Diffusion coefficient of an exclusion process with neighbour-dependent hopping

Each site of an infinite chain is empty (0) or holds a particle (1). Strings of adjacent sites change at these rates:
0100 ⇌ 0010: 10 both ways
0101 ⇌ 0011: 1 both ways
1100 ⇌ 1010: 4 both ways
1101 ⇌ 1011: 4 both ways
In equilibrium the sites are independent, and 0, 1 have probabilities 3/4, 1/4. Particles are conserved, so there is no gap: if nothing else is conserved, hydrodynamics predicts that a wave of small wave number k relaxes at the rate Dk². Bound the Green–Kubo coefficient D.

Bounds are rounded outwards (lower ones down, upper ones up). Percentages come from the printed bounds, and the one after “at least” is rounded down.

The density is 1/4, and the particle number's variance per site is χ = 3/16. By the Varadhan–Spohn formula, Dχ is the infimum of ΣPc(d + δG)². The sum is over the forward moves, of probability P, rate c and particle displacement d, and δG is the change in any weighted count G of local patterns. G = 0 gives Dχ ≤ (27/256)(10) + (9/256) + (9/256)(4) + (3/256)(4) = 327/256, so D ≤ 109/16.

Upper bounds. Let N count a pattern, with * for any site. Scaling one count optimally removes b²/A, where b = ΣPc·d·δG and A = ΣPc·δG². For G = N(11), the flux Pc splits by (d, δG) as (1, −1): 9/64, (1, 0): 141/128, (1, 1): 9/256. The best distinct gains from a pattern of up to 4 sites that contains no 0, alone or less its mirror image:
G | b | A | D ≤
N(11) | −27/256 | 45/256 | 6.475
N(1*1) | 27/256 | 1341/2048 | 6.722
N(111) | −27/1024 | 63/1024 | 6.753
N(1*11) | 243/4096 | 585/4096 | 6.682
N(11*1) | −243/4096 | 1089/8192 | 6.672
N(1*11) − N(11*1) | 243/2048 | 0.3008 | 6.563
Together, N(11) and N(1*11) − N(11*1) have A = [[5760,1296], [1296,9855]]/32768 and b = (−27/256, 243/2048). The weights −A⁻¹b = (0.710, −0.488) remove b·A⁻¹b, and give D ≤ 6.105.

Lower bounds. Take other reversible rates a, of either sign, on the same moves, such that forward minus backward rates in a window equal h(window less its last site) − h(window less its first). Then ΣPa·δG = 0 for every G, and Cauchy–Schwarz gives Dχ ≥ (ΣPad)²/Σ(Pa²/c).
With each rule padded to 4 sites, take a = 3 for 0100→0010, 1 for 0101→0011, 1 for 1100→1010, −1 for 1101→1011. Then h = 3[*1*] − 2[*11] + 2[1*1] − 2[11*], where brackets test a pattern. So Dχ ≥ (3/8)²/(363/2560), and D ≥ 640/121.
With each rule padded to 6 sites, take a = 17 for 001000→000100, 15 for 001001→000101, 15 for 101000→100100, 13 for 101001→100101, 4 for 001010→000110, 7 for 001011→000111, 2 for 101010→100110, 5 for 101011→100111, 4 for 011000→010100, 2 for 011001→010101, 7 for 111000→110100, 5 for 111001→110101, −4 for 011010→010110, −1 for 011011→010111, −1 for 111010→110110, 2 for 111011→110111. Then h = 17[**1**] − 2[**1*1] − 13[**11*] + 5[**111] + 2[*1**1] + 11[*1*1*] − 5[*1*11] − 13[*11**] + 5[*111*] + 2[1**1*] − 2[1*1**] − 5[11*1*] + 5[111**]. So Dχ ≥ (501/256)²/(3.6449), and D ≥ 5.604.

Optimizing over all patterns, or all such rates, within a window:
sites | independent choices of a | D ≥ | D ≤ | seconds
2 | – | – | 6.475 | <0.01
3 | – | – | 6.475 | <0.01
4 | 2 | 5.294 | 6.096 | <0.01
5 | – | – | 6.018 | 0.01
6 | 4 | 5.606 | 5.977 | 0.1
7 | – | – | 5.962 | 0.1
8 | 10 | 5.827 | 5.955 | 0.9
10 | 32 | 5.893 | – | 1

So 5.893 ≤ D ≤ 5.955, a width of 1.0% of the upper bound. The uncorrelated estimate G = 0 is too high by at least 14%. With the same rates at other densities (a on 8 sites, G on 7):
density | bound from G = 0 | D ≥ | D ≤
1/28 | 9.476 | 9.393 | 9.398
1/10 | 8.590 | 8.285 | 8.312
1/2 | 4.750 | 3.255 | 3.450
3/4 | 3.813 | 3.024 | 3.074